24 particles with the image-screened repulsion 1/r − 1/√(r² + 1) in a periodic 2D cell

24 identical classical particles lie in a periodic cell of area 24, which is a √3 : 2 rectangle. They and their images interact by v(r) = 1/r − 1/√(r² + 1). Enclose e₀, the least value of the energy per particle e.

Bounds, including those on the frustration, are rounded outwards (lower ones down, upper ones up). Gaps come from the printed bounds.

The edges are 4.559, 5.264, and the wave exp(2πik·x) with indices (n₁ n₂) has k² = q/83.138, where q = 4n₁² + 3n₂². Take Ewald's split v = s + w with s = ∫ exp(−τr²) (1 − exp(−τ)) dτ/√(πτ) over τ > π, and let a hat denote the Fourier transform. Then e = b + ½ Σ s(r) + ½ Σ m ŵ(k). The first sum is over a particle's partners and images, averaged over particles, and the second over k ≠ 0, with m = |Σ exp(2πik·x)|²/576. The constant is b = [ŵ(0) − w(0)]/2 = 1.64042. Both sums are nonnegative, so e₀ ≥ 1.6404.

A Bravais lattice fits if its reciprocal basis has integer indices with determinant ±24. The best found are:
basis | q | first three r (partners) | ½ Σ s | ½ Σ m ŵ | e, at most
(4 3) (4 −3) | 91, 91 | 1.046 (4), 1.14 (2), 1.755 (2) | 0.019958 | 0.018744 | 1.67913
(1 5) (5 1) | 79, 103 | 0.975 (2), 1.113 (2), 1.161 (2) | 0.02226 | 0.02082 | 1.68350
(4 2) (0 6) | 76, 108 | 0.956 (2), 1.14 (2), 1.161 (2) | 0.02364 | 0.02206 | 1.68612
(3 4) (3 −4) | 84, 84 | 1.005 (4), 1.316 (2), 1.52 (2) | 0.02365 | 0.02210 | 1.68617
None of 304 numerical descents beats the first.

Following Delsarte and Yudin, move a function g(x) = Σ g_k cos(2πk·x)/24 from the first sum to the second. Both stay nonnegative if g lies below s summed over images and g_k ≥ −ŵ(k), and the bound rises by [g₀ − g(0)]/2. Linear programs find g, and Taylor bounds on boxes prove the inequality. Gaps are relative to the 0.0387 between b and the upper bound. Unused waves have g_k = 0, so their ½ Σ m ŵ is dropped, which is listed for the best trial on the same scale. The relaxed (dual) optimum can give an unused wave an impossible m ≤ −0.002, and the first with k² < 5.5 is named.
q up to | waves | lower bound | gap | dropped | violated | seconds
27 | 22 | 1.6429 | 94% | 48% | m(2 2) = −0.74 | 0.2
52 | 50 | 1.6573 | 56% | 48% | m(3 3) = −0.072 | 0.1
91 | 86 | 1.6676 | 30% | 9.0% | m(5 3) = −0.35 | 0.3
183 | 166 | 1.67826 | 2.2% | under 0.1% | m(0 8) = −0.0089 | 0.5
279 | 254 | 1.67862 | 1.3% | under 0.1% | m(8 3) = −0.15 | 2.0
412 | 378 | 1.67866 | 1.2% | under 0.1% | m(4 11) = −0.0096 | 1.2
So 1.67866 ≤ e₀ ≤ 1.67913.

Some waves of the best certificate, with m averaged over those related by symmetry (uncertified; 0 means zero within the solvers' tolerance):
indices | number | q | k | ŵ | ŵ + g_k | m, relaxed | m, trial
(0 1) | 2 | 3 | 0.190 | 1.75 | 1.79 | 0 | 0
(1 0) | 2 | 4 | 0.219 | 1.52 | 1.55 | 0 | 0
(1 1) | 4 | 7 | 0.290 | 1.06 | 1.09 | 0 | 0
(3 3) | 4 | 63 | 0.871 | 0.0300 | 0.0119 | 0 | 0
(2 4) | 4 | 64 | 0.877 | 0.0285 | 0.0109 | 0 | 0
(4 0) | 2 | 64 | 0.877 | 0.0285 | 0.00993 | 0 | 0
(4 1) | 4 | 67 | 0.898 | 0.0245 | 0.00755 | 0 | 0
(0 5) | 2 | 75 | 0.950 | 0.0165 | 0.0028 | 0 | 0
(4 2) | 4 | 76 | 0.956 | 0.0157 | 0.0023 | 0 | 0
(1 5) | 4 | 79 | 0.975 | 0.0136 | 0.00089 | 0 | 0
(3 4) | 4 | 84 | 1.005 | 0.0107 | 0 | 0.11 | 0
(2 5) | 4 | 91 | 1.046 | 0.00764 | 0 | 0.37 | 0
(4 3) | 4 | 91 | 1.046 | 0.00764 | 0 | 0.33 | 1
(5 0) | 2 | 100 | 1.097 | 0.00501 | 0 | 0.40 | 0
(5 1) | 4 | 103 | 1.113 | 0.00436 | 0 | 0.16 | 0
(0 6) | 2 | 108 | 1.140 | 0.00346 | 0 | 0.31 | 1
(3 5) | 4 | 111 | 1.155 | 0.00302 | 0 | 0.19 | 0
(1 6) | 4 | 112 | 1.161 | 0.00288 | 0 | 0.022 | 0
(4 4) | 4 | 112 | 1.161 | 0.00288 | 0.00037 | 0 | 0
(5 2) | 4 | 112 | 1.161 | 0.00288 | 0.00024 | 0 | 0
Over all waves, and from unrounded values, the trial's ½ Σ (ŵ + g_k) m is under 1% of the gap, and its pairs' s − g is the rest.

The infinite triangular crystal has e = 1.67780. This cell provably frustrates it, by between 0.00086 and 0.0014 per particle.